A lower bound on the ⁴S° energy of Ag⁴⁰⁺ from three moments of the distance between electrons

In Ag⁴⁰⁺, N = 7 electrons move around a fixed nucleus of charge Z = 47. In atomic units their nonrelativistic Hamiltonian is H = Σ h_i + Σ 1/r_ij, with h = −½∇² − Z/r and the second sum over the 21 pairs. We bound E, the lowest energy with total spin S = 3/2, orbital angular momentum L = 0 and odd parity, in the continuum and not just in a basis set. H conserves those and the z components of S and L, so we fix them all. States and levels of H always mean those of this sector. Working is shown rounded, but the final bounds have been verified in interval arithmetic from the exact integrals. Bounds on E are rounded outwards, and the windows between them come from the printed numbers. Some other working uses unrounded values, so its last digits may not match, and a number printed as zero may only be small.

Shells and pairs
The levels of h are −Z²/2n², which is −1104.5 for the K shell (1s) and −276.125 for the L shell (2s and 2p). Call everything orthogonal to them external, or X. There h ≥ −Z²/18 = −122.7. The lowest occupation of the shells is K²L⁵, with a one-electron energy of −(13/8)Z² = −3589.625. Its only ⁴S° term comes from the configuration 1s² 2s² 2p³.

The mean of any function of r₁₂ in a pair state is a combination of the direct and exchange radial integrals F^k and G^k of its k-th Legendre component. For Z = 1 these are:
integral | r₁₂ | 1/r₁₂ | 1/r₁₂²
F⁰(1s,1s) | 35/16 | 5/8 | 2/3
F⁰(1s,2s) | 1007/162 | 17/81 | 0.09007
G⁰(1s,2s) | −896/19683 | 16/729 | 512/10935
F⁰(1s,2p) | 2549/486 | 59/243 | 0.08833
G¹(1s,2p) | −896/2187 | 112/2187 | 256/3645
F⁰(2s,2s) | 2167/256 | 77/512 | 4/105
F⁰(2s,2p) | 2001/256 | 83/512 | 17/420
G¹(2s,2p) | −837/256 | 45/512 | 3/56
F⁰(2p,2p) | 1815/256 | 93/512 | 11/210
F²(2p,2p) | −165/256 | 45/512 | 2/21

They scale as 1/Z, Z and Z². Here are the pair states at Z = 47, with the mean number of pairs that the ⁴S° term has in each.
pair | number | integrals | ⟨r₁₂⟩ | ⟨1/r₁₂⟩ | ⟨1/r₁₂²⟩
1s² ¹S | 1 | F⁰ | 0.04654 | 29.38 | 1473
1s2s ¹S | 1 | F⁰ + G⁰ | 0.1313 | 10.90 | 302.4
1s2s ³S | 3 | F⁰ − G⁰ | 0.1332 | 8.833 | 95.53
1s2p ¹P° | 3/2 | F⁰ + (1/3)G¹ | 0.1087 | 12.21 | 246.8
1s2p ³P° | 9/2 | F⁰ − (1/3)G¹ | 0.1145 | 10.61 | 143.4
2s² ¹S | 1 | F⁰ | 0.1801 | 7.068 | 84.15
2s2p ¹P° | 3/2 | F⁰ + (1/3)G¹ | 0.1431 | 8.996 | 128.9
2s2p ³P° | 9/2 | F⁰ − (1/3)G¹ | 0.1895 | 6.242 | 49.97
2p² ¹S | 0 | F⁰ + (2/5)F² | 0.1454 | 10.19 | 199.9
2p² ³P | 3 | F⁰ − (1/5)F² | 0.1536 | 7.711 | 73.63
2p² ¹D | 0 | F⁰ + (1/25)F² | 0.1503 | 8.702 | 124.1
The pairs 2s² ¹S and 2p² ¹S have the same symmetry. The element between them, −G¹(2s,2p)/√3, is 0.04016 for r₁₂ and −2.385 for 1/r₁₂.

The upper bound
Summed over the pairs, the repulsion is 29.38 + 10.90 + 3·8.833 + (3/2)·12.21 + (9/2)·10.61 + 7.068 + (3/2)·8.996 + (9/2)·6.242 + 3·7.711 = 204.6, so the hydrogenic state has the energy −3385.0. With Z − q in place of Z in its orbitals, it has −(13/8)(Z² − q²) + 4.354(Z − q). That is least at q = 1.34, and gives E ≤ −3387.9. Hydrogenic orbitals with the separate charges 46.6 for 1s, 45.2 for 2s and 44.1 for 2p, made orthogonal in order of n, give E ≤ −3389.6.

A first lower bound
Bazley's inequality says that 1/r₁₂ ≥ Π(Π r₁₂ Π)⁻¹Π for any projector Π on pair states. For each pair we may choose Π according to where the other electrons are, since that commutes with everything that acts on the pair. Take Π to project on the KK, KL or LL pair states, whichever makes the number of K electrons 2. The resulting Hamiltonian conserves the occupation of the shells. With two K electrons, each pair within the K and L shells keeps a repulsion of 1/⟨r₁₂⟩. The exception is 2s² ¹S with 2p² ¹S, whose 2 × 2 matrix has to be inverted. That gives them 5.917 and 7.331, with −1.635 between them. All other pairs keep nothing.

In K²L⁵ the repulsion kept is 21.49 + 7.617 + 3·7.506 + (3/2)·9.201 + (9/2)·8.734 + 5.917 + (3/2)·6.987 + (9/2)·5.277 + 3·6.511 = 164.4, which gives an energy of −3425.2. In K²L⁴X, the K and L electrons must have spin 1 or 2. Of such terms, 1s² 2s² 2p² with 1s² 2p⁴ ³P keeps the least repulsion, 21.49 + 7.617 + 3·7.506 + 9.201 + 3·8.734 + 5.917 + 6.987 + 3·5.277 + 6.511 = 122.3 in 1s² 2s² 2p², likewise 131.9 in 1s² 2p⁴, and −0.9 between them. The lower eigenvalue of that matrix is 122.2. In the same way, each other occupation that occurs in the sector has a floor under its energy.
occupation | one-electron energy ≥ | lowest term | repulsion kept | floor
K²L⁴X | −3436.2 | 1s² 2s² 2p² with 1s² 2p⁴ ³P | 122.2 | −3314.0
K²L³X² | −3282.8 | 1s² 2s² 2p with 1s² 2p³ ²P° | 86.4 | −3196.4
KL⁵X | −2607.8 | – | 0 | −2607.8
KL⁴X² | −2454.4 | – | 0 | −2454.4
L⁶X | −1779.5 | – | 0 | −1779.5
L⁵X² | −1626.1 | – | 0 | −1626.1
Of the remaining occupations that symmetry doesn't rule out, K²L²X³ has the lowest floor, −3072.3.
Every floor is higher, so E ≥ −3425.3.

Spending the spare energy
The other occupations have energy to spare, and we can trade it for more repulsion in the lowest one. Write V = 1/r₁₂, W = Π(Π r₁₂ Π)⁻¹Π and Q = 1 − Π. Bazley's inequality loses Δ = ΠVΠ − W. For any operator Y, expanding (1 − r₁₂Y)†V(1 − r₁₂Y) ≥ 0 gives V ≥ Y + Y† − Y†r₁₂Y. With Y = (1 − τ)W + τVΠ, that is V ≥ ΠVΠ − (1 − τ)²Δ + τ(QVΠ + ΠVQ). The last term takes the pair out of Π, and we remove it by completing a square with any κ > 0:
V ≥ ΠVΠ − (1 − τ)²Δ − τ²σ²/κ − κQ, where σ² = ΠV²Π − (ΠVΠ)².
The best τ is Δκ/(Δκ + σ²), which recovers τΔ. In return, a pair that is outside Π now attracts with strength κ. We use this only where the other electrons' shells are those of K²L⁵ less a pair in Π, with its own κ and τ for KK, KL and LL pairs, and keep Bazley's inequality elsewhere.

For example, 1s2p ³P° has Δ = 10.61 − 1/0.1145 = 1.88 and σ² = 143.4 − 10.61² = 30.8. For small κ a class of pairs recovers about κΔ²/σ². Summed over the pairs:
pairs | Δ | σ² | Δ²/σ²
KK | 7.89 | 610 | 0.10
KL | 20.2 | 522 | 0.78
LL | 12.1 | 192 | 0.76

Each other occupation pays for every pair whose removal leaves the same shells as removing a pair from K²L⁵. Its spare energy, the height of its floor above −3425.2, has to cover both that payment and the gain in the bound.
occupation | spare energy | payment
K²L⁴X | 111.2 | 2κ_KL + 4κ_LL
K²L³X² | 228.8 | κ_LL
KL⁵X | 817.4 | κ_KK + 5κ_KL
KL⁴X² | 970.8 | κ_KL
L⁶X | 1646 | 6κ_KK
L⁵X² | 1799 | κ_KK

The occupation with the least to spare for each payment is K²L⁴X. A unit of its spare energy buys at first 0.78/2 = 0.39 from KL pairs or 0.76/4 = 0.19 from LL pairs. It pays nothing for KK pairs, so only the other occupations limit κ_KK. We optimize the prices in several forms, to two digits, and note which occupation has the least left over.
form | κ_KK | κ_KL | κ_LL | least left over | gain
all equal | 16 | 16 | 16 | K²L⁴X | 15.2
only KK pairs | 270 | 0 | 0 | L⁶X | 6.1
only KK and KL pairs | 270 | 46 | 0 | K²L⁴X | 19.1
only KK and LL pairs | 270 | 0 | 24 | K²L⁴X | 13.4
all free | 270 | 29 | 7.9 | K²L⁴X | 20.9

The proof
KK pairs: σ²/κ is 610/270 = 2.26, so take τ = 0.78 ≈ 7.89/(7.89 + 2.26). The loss is 0.22²·7.89 + 0.78²·2.26 = 1.76.
KL pairs: σ²/κ is 522/29 = 18.0, so take τ = 0.53 ≈ 20.2/(20.2 + 18.0). The loss is 0.47²·20.2 + 0.53²·18.0 = 9.52.
LL pairs: σ²/κ is 192/7.9 = 24.4, so take τ = 0.33 ≈ 12.1/(12.1 + 24.4). The loss is 0.67²·12.1 + 0.33²·24.4 = 8.09.
So K²L⁵ keeps a repulsion of 204.6 − 19.3 = 185.3, for an energy of −3404.4. After paying, the lowest other floors are −3314.0 − 2·29 − 4·7.9 = −3403.6 for K²L⁴X, −1779.5 − 6·270 = −3399.5 for L⁶X and −3196.4 − 7.9 = −3204.3 for K²L³X².

Result
−3404.4 ≤ E ≤ −3389.6. The window of 14.8 is 7.2% of the hydrogenic state's repulsion, where Bazley's inequality alone left 35.7.